Bounds on Li₂H₂⁶⁺ (line, R = 2 bohr) carried over from other molecules

Two electrons move in the continuum around fixed nuclei: H(1), Li(1), Li(2) and H(2) lie on a line in that order, with spacing R, where R = 2. In atomic units Ĥ = h₁ + h₂ + 1/r₁₂, with h = −∇²/2 − 1/r_H(1) − 3/r_Li(1) − 3/r_Li(2) − 1/r_H(2). Energies omit the nuclear repulsion, 2·3/2 + 9/2 + 2·3/4 + 1/6 ≈ 9.167. The point group is D∞h, of whose rotations about the z axis only multiples of 45° are used to sort the states. How well do certified results for other charges and sizes bound the energy E of its lowest singlet and triplet, with no new integral?

Bounds are rounded outwards (lower ones down, upper ones up), with L/κ and its weighted sum rounded down. Percentages come from the printed numbers.

Let another molecule have the certified lower bound L, and fit on some of these centres when enlarged κ times. Scaling gives κT − ΣZ/r + 1/r₁₂ ≥ L/κ with its charges Z, where T is the kinetic energy. Averaging over equivalent placings shares those charges out. From a library of solved molecules of comparable charge and size, a linear program picks some, with weights w that use no more repulsion than Ĥ has (Σw ≤ 1), and leave a share t = 1 − Σwκ ≥ 0 of T. If charges totalling z are still missing, they and tT are bounded like a hydrogenic atom, which costs z²/t for singlets and 5z²/(8t) for triplets. Then E is at least Σ wL/κ less that cost. Each row names a molecule, its charges and the centres that it is put on, and κ is the first two centres' distance here over that in the molecule (rounded up if irrational).

singlets of diatomics | L | κ | Z at H(1) | Z at Li(1) | L/κ | w
Li₂⁴⁺ (3, 3) on Li(1), Li(2) | −10.670 | 2/3 = 2/3 | 0 | 3 | −16.005 | 0.5
C₂¹⁰⁺ (6, 6) on H(1), Li(1) | −44.857 | 2/1.25 = 1.6 | 3 | 3 | −28.036 | 1/3
C₂¹⁰⁺ (6, 6) on Li(1), Li(2) | −44.857 | 2/1.25 = 1.6 | 0 | 6 | −28.036 | 1/12
weighted sum |  | 1 | 1 | 3 | −19.6842 | 11/12

No charge is missing, so E ≥ −19.6842.

singlets of up to three centres | L | κ | Z at H(1) | Z at Li(1) | L/κ | w
Be₃¹⁰⁺ (4, 4, 4) on H(1), Li(1), Li(2) | −27.140 | 2/1.25 = 1.6 | 2 | 4 | −16.963 | 0.5
Be₂⁶⁺ (4, 4) on Li(1), Li(2) | −18.805 | 2/2.5 = 0.8 | 0 | 4 | −23.507 | 0.25
weighted sum |  | 1 | 1 | 3 | −14.3583 | 0.75

No charge is missing, so E ≥ −14.3583.

singlets of up to four centres | L | κ | Z at H(1) | Z at Li(1) | L/κ | w
Li₂H⁵⁺ (3, 3, 1) on Li(1), Li(2), H(2) | −12.286 | 2/2 = 1 | 0.5 | 3 | −12.286 | 0.2
He₃H⁵⁺ (2, 2, 2, 1) on H(1), Li(1), Li(2), H(2) | −7.055 | 2/2.5 = 0.8 | 1.5 | 2 | −8.819 | 0.6
C₂¹⁰⁺ (6, 6) on Li(1), Li(2) | −44.857 | 2/1.25 = 1.6 | 0 | 6 | −28.036 | 0.2
weighted sum |  | 1 | 1 | 3 | −13.3558 | 1

No charge is missing, so E ≥ −13.3558. From above, the library's best singlet trial function for this shape, that of He₂H₂⁴⁺ (1, 2, 2, 1) on H(1), Li(1), Li(2), H(2), with κ = 0.8, has T ≤ 3.829, 1/r₁₂ ≤ 0.433 and Σ1/r ≥ 0.598 at H(1)/H(2) and 2.372 at Li(1)/Li(2), so E ≤ 3.829/0.8² + (0.433 − 2·0.598 − 6·2.372)/0.8 ≤ −12.760.

triplets of diatomics | L | κ | Z at H(1) | Z at Li(1) | L/κ | w
Li₂⁴⁺ (3, 3) on Li(1), Li(2) | −10.670 | 2/3 = 2/3 | 0 | 3 | −16.005 | 0.5
C₂¹⁰⁺ (6, 6) on H(1), Li(1) | −44.837 | 2/1.25 = 1.6 | 3 | 3 | −28.024 | 1/3
C₂¹⁰⁺ (6, 6) on Li(1), Li(2) | −44.837 | 2/1.25 = 1.6 | 0 | 6 | −28.024 | 1/12
weighted sum |  | 1 | 1 | 3 | −19.6792 | 11/12

No charge is missing, so E ≥ −19.6792.

triplets of up to three centres | L | κ | Z at H(1) | Z at Li(1) | L/κ | w
Be₃¹⁰⁺ (4, 4, 4) on H(1), Li(1), Li(2) | −26.610 | 2/1.25 = 1.6 | 2 | 4 | −16.632 | 0.5
Be₂⁶⁺ (4, 4) on Li(1), Li(2) | −18.805 | 2/2.5 = 0.8 | 0 | 4 | −23.507 | 0.25
weighted sum |  | 1 | 1 | 3 | −14.1928 | 0.75

No charge is missing, so E ≥ −14.1928.

triplets of up to four centres | L | κ | Z at H(1) | Z at Li(1) | L/κ | w
LiHeH₂⁵⁺ (1, 3, 2, 1) on H(1), Li(1), Li(2), H(2) | −9.305 | 2/2.5 = 0.8 | 1 | 2.5 | −11.632 | 0.5
He₃H⁵⁺ (2, 2, 2, 1) on H(1), Li(1), Li(2), H(2) | −7.023 | 2/2.5 = 0.8 | 1.5 | 2 | −8.779 | 1/3
NC¹¹⁺ (7, 6) on Li(1), Li(2) | −54.574 | 2/1 = 2 | 0 | 6.5 | −27.287 | 1/6
weighted sum |  | 1 | 1 | 3 | −13.2902 | 1

No charge is missing, so E ≥ −13.2902. From above, the library's best triplet trial function for this shape, that of He₂H₂⁴⁺ (1, 2, 2, 1) on H(1), Li(1), Li(2), H(2), with κ = 0.8, has T ≤ 4.054, 1/r₁₂ ≤ 0.398 and Σ1/r ≥ 0.602 at H(1)/H(2) and 2.409 at Li(1)/Li(2), so E ≤ 4.054/0.8² + (0.398 − 2·0.602 − 6·2.409)/0.8 ≤ −12.740.

Solving this system directly shows the losses. In brackets is each bound's distance from the direct upper bound, relative to the ionization energy (the ion's ground energy, from a separate trial function, less this level's upper bound: −6.847 + 13.028 = 6.181 for ¹Σg⁺, −6.847 + 13.001 = 6.154 for ³Σu⁺):

spin | direct enclosure | direct, without electron repulsion | carried lower bounds | carried upper bound
singlet | [−13.0286064, −13.0285700] | −13.698 (11%) | −19.6842 (108%), −14.3583 (22%), −13.3558 (5.3%) | −12.760 (4.3%)
triplet | [−13.00130516, −13.00129833] | −13.518 (8.4%) | −19.6792 (109%), −14.1928 (19%), −13.2902 (4.7%) | −12.740 (4.2%)